How many s, p, d and f electrons does Yb⁵⁰⁺ have?

Yb⁵⁰⁺ (calcium-like ytterbium) has 20 electrons and a fixed nucleus, with H = Σᵢ(−½∇ᵢ² − 70/rᵢ) + W (continuum, nonrelativistic, atomic units), where W sums 1/rᵢⱼ over 190 pairs. Let n count the electrons with orbital angular momentum l. Bound ⟨n⟩ in an exact ground state, of energy E.

Bounds are rounded outwards (lower ones down, upper ones up). The gap and percentages come from the printed numbers.

The Hartree–Fock determinant [Ar] 3d² ³F gives E ≤ −11107. So for any number t, a lower bound L on H + tn gives, in the ground state, t⟨n⟩ ≥ L − E ≥ L + 11107. Smearing the 20 electrons to Gaussians of width s lowers their repulsion, and their difference from a screening charge (charges q shaped like exp(−r²/a²)) has a positive Coulomb energy. Dropping that square gives Onsager's inequality W ≥ Σᵢu(rᵢ) − D, with u(r) = maxₛ[Σq erf(r/√(a² + s²))/r − 1/(√(2π)s)] and D = ΣΣqq′/√(π(a² + a′²)). That leaves independent electrons, whose lowest levels we add up. At t = 0, (q, a) = (1.9, 0.022), (6.6, 0.064), (11.3, 0.18) gives D ≤ 1403.19 (the unrounded sum of self-energies near 65.5, 272, 283 and cross terms near 209, 134, 441). At a few radii, with one term for each Gaussian and the smeared electron's self-energy last, adding the terms as rounded:

r | best s | u(r) | screened charge 70 − ru
0.01 | 0.015 | 77 + 112 + 71 − 27 = 233 | 67.7
0.02 | 0.017 | 66 + 109 + 70 − 23 = 222 | 65.6
0.05 | 0.026 | 36.6 + 91.6 + 68.4 − 15.3 = 181.3 | 60.9
0.1 | 0.044 | 18.9 + 61.5 + 62.7 − 9.1 = 134.0 | 56.6
0.2 | 0.081 | 9.5 + 32.8 + 47.9 − 4.9 = 85.3 | 52.9
0.5 | 0.23 | 3.79 + 13.16 + 22.25 − 1.73 = 37.47 | 51.3

Lower bounds on the filled levels of −½∇² − 70/r + u are 1s² −2231.39, 2s² −464.31, 2p⁶ −451.87, 3s² −180.68, 3p⁶ −175.50, 3d² −166.65, so E ≥ −9850.28 − 1403.19 ≥ −11254. That gap, 147 or 1.3% of the upper bound's size, gets divided by t, so t can't be small, while a large t distorts the atom.

The term tn shifts every level of one l by t, so t > 0 bounds the count from below and t < 0 from above. Each time the screening is refitted and the levels are refilled. An l that the determinant leaves empty is only lowered. The table has the best t tried from a round series, and, if that gives information, a smaller and a larger one.

l | t | L | count
s | 150 | −10626 | ≥ 3.2
s | 300 | −10028 | ≥ 3.5
s | 700 | −9228 | ≥ 2.6
s | −50 | −11554 | ≤ 9.0
s | −100 | −11908 | ≤ 8.1
s | −200 | −13053 | ≤ 9.8
p | 150 | −10299 | ≥ 5.3
p | 300 | −9424 | ≥ 5.6
p | 700 | −9114 | ≥ 2.8
p | −30 | −11614 | ≤ 16.9
p | −70 | −12094 | ≤ 14.1
p | −150 | −13323 | ≤ 14.8
d | 10000 | −11108 | ≥ −0.1 (no information)
d | −150 | −12669 | ≤ 10.5
d | −300 | −14169 | ≤ 10.3
d | −700 | −20696 | ≤ 13.7
f | −30 | −11254 | ≤ 4.9
f | −70 | −11254 | ≤ 2.1
f | −150 | −11829 | ≤ 4.9

With the s levels raised by 300, (q, a) = (1.9, 0.023), (5.8, 0.064), (12.2, 0.18) gives D ≤ 1347.12 and, per electron, the lower bounds 1s² −1940.18, 2p⁶ −456.13, 3p⁶ −176.30, 2s² −167.76, 3d⁴ −167.60, so H + tn ≥ −8680.86 − 1347.12 ≥ −10028. Compared with t = 0, the filling has 2 more in 3d, with 2 fewer in 3s. Hence the s count is ≥ (−10028 + 11107)/300 ≥ 3.5.

With the p levels raised by 300, (q, a) = (1.9, 0.023), (5.9, 0.075), (12, 0.17) gives D ≤ 1326.88 and, per electron, the lower bounds 1s² −2247.89, 2s² −468.55, 3s² −181.17, 3d¹⁰ −167.00, 2p⁴ −157.92, so H + tn ≥ −8096.90 − 1326.88 ≥ −9424. Compared with t = 0, the filling has 8 more in 3d, with 2 fewer in 2p and 6 fewer in 3p. Hence the p count is ≥ (−9424 + 11107)/300 ≥ 5.6.

With the d levels lowered by 300, (q, a) = (1.9, 0.023), (7.8, 0.073), (10.3, 0.17) gives D ≤ 1481.28 and, per electron, the lower bounds 1s² −2229.49, 3d¹⁰ −463.09, 2s² −458.96, 2p⁶ −446.59, so H + tn ≥ −12687.34 − 1481.28 ≥ −14169. Compared with t = 0, the filling has 8 more in 3d, with 2 fewer in 3s and 6 fewer in 3p. Hence the d count is ≤ (−14169 + 11107)/(−300) ≤ 10.3.

Taking the best rows, and that each count lies between 0 and 20:

l | determinant | certified
s | 2 + 2 + 2 | 3.5 to 8.1
p | 6 + 6 | 5.6 to 14.1
d | 2 | 0.0 to 10.3
f | 0 | 0.0 to 2.1

The lower bounds account for 9.1 of the 20 electrons, or 46%. The table shows a positive mean count for s and p, and leaves that open for d and f.